Three bosons in a triple well, in one dimension

Three bosons (ħ = m = 1) move in the continuum on the whole line, in the potential v(x) = −6/cosh²((x + 2)/0.75) − 6/cosh²(x/0.75) − 6.5/cosh²((x − 2)/0.75). They have the Gaussian repulsion w(r) = 2 exp(−r²). E is the lowest level, and E′ the second level.

Bounds, including those on v, orbital energies and Onsager's cost, are rounded outwards (lower ones down, upper ones up). Gaps come from the printed numbers.

Cutting the line at ±6 with Neumann conditions can only lower E, and v ≥ −0.001 outside. With one, two or three particles out there, their repulsion dropped and the rest bounded as below, the energy is at least −9.268 − 0.001 = −9.269, −4.804 − 2 × 0.001 = −4.806 or −3 × 0.001 = −0.003. So a lower bound for |x| < 6 holds on the whole line, up to −9.269.

Inside the cuts, orbitals 1 to 3 have energies of at least −4.804, −4.521, −4.200. Dropping w gives E ≥ −3 × 4.804 = −14.412.

Onsager: w is positive definite, so the three particles with countercharges 0.8, 0.9 and 1 at −2, 0 and 2 have energy ≥ 0, self-terms included. In place of their repulsion, v gains 0.8w(|x + 2|) + 0.9w(|x|) + w(|x − 2|), at a cost of ½(3 + 0.8² + 0.9² + 1²)w(0) + 1.62w(2) + 0.8w(4) ≤ 5.510. The new levels inside the cuts give E ≥ −3 × 3.077 − 5.510 = −14.741, worse than dropping w.

A preliminary trial state gives E ≤ −13.33. Bazley's inequality w ≥ P[P(w + c)⁻¹P]⁻¹P − c holds for any projection P and shift c > 0. If P keeps the orbital products with energy under the cutoff −13.33 + 3c, all others stay at or above −13.33, and a finite matrix gives the bound. Projected singly, the pairs in the orbitals (1,1,1), even or odd under exchange, would trade means for harmonic means:
pair | number | ⟨w⟩ | 1/⟨1/(w + 0.7)⟩ − 0.7
(1,1) even | 3 | 0.968 | 0.578
First order is about −14.412 + 3 × 0.968 ≈ −11.508. The cutoff −11.23 keeps 13 states and gives −13.379. The best trial state's main configurations in the first eight orbitals have these uncertified weights.
orbitals | energy | in that matrix's lowest state | in the best trial state
(1,1,2) | −2 × 4.804 − 4.521 = −14.129 | 0.3094 | 0.3106
(1,1,3) | −2 × 4.804 − 4.200 = −13.808 | 0.2573 | 0.2562
(2,2,2) | −3 × 4.521 = −13.563 | 0.1549 | 0.1597
(1,1,1) | −3 × 4.804 = −14.412 | 0.0933 | 0.0873
(1,3,3) | −4.804 − 2 × 4.200 = −13.204 | 0.0852 | 0.0791
(2,3,3) | −4.521 − 2 × 4.200 = −12.921 | 0.0529 | 0.0517
(1,2,2) | −4.804 − 2 × 4.521 = −13.846 | 0.0155 | 0.0166
all others | – | 0.0315 | 0.0388

Rayleigh–Ritz with walls at ±6 gives upper bounds, and gaps are relative to w's effect, 1.07.
c | cutoff | Neumann states | lower | upper | gap | time
0.7 | −11.23 | 13 | −13.379 | −13.306 | 6.8% | 30 ms
1.5 | −8.83 | 40 | −13.346 | −13.334 | 1.1% | 30 ms
3 | −4.33 | 150 | −13.33936 | −13.33852 | 0.079% | 50 ms
7 | 7.67 | 995 | −13.338792 | −13.338778 | 0.0013% | 0.53 s
So −13.338792 ≤ E ≤ −13.338778. The trial state has ⟨Σw⟩ ≈ 0.435 and largest natural occupations 1.718, 0.819, 0.460, 0.002, with 0.98, 0.99 and 1.03 particles nearest to x = −2, 0 and 2.

The same method encloses the other states.
state | bound without w (inside the cuts) | main orbitals and weight | lower | upper | minus E
second level | −14.129 | (1,1,1), 46% | −12.426592 | −12.426571 | [0.912186, 0.912221]
third level | −13.846 | (1,1,3), 45% | −12.159837 | −12.159817 | [1.178941, 1.178975]

Other repulsions give:
w | E | E′ − E
0.2 exp(−r²) | [−14.16439, −14.16437] | [0.29379, 0.29383]
0.5 exp(−r²) | [−13.89754, −13.89750] | [0.27947, 0.27955]
exp(−r²) | [−13.62326, −13.62320] | [0.39151, 0.39169]
3 exp(−r²) | [−13.15044, −13.15011] | [1.45832, 1.45885]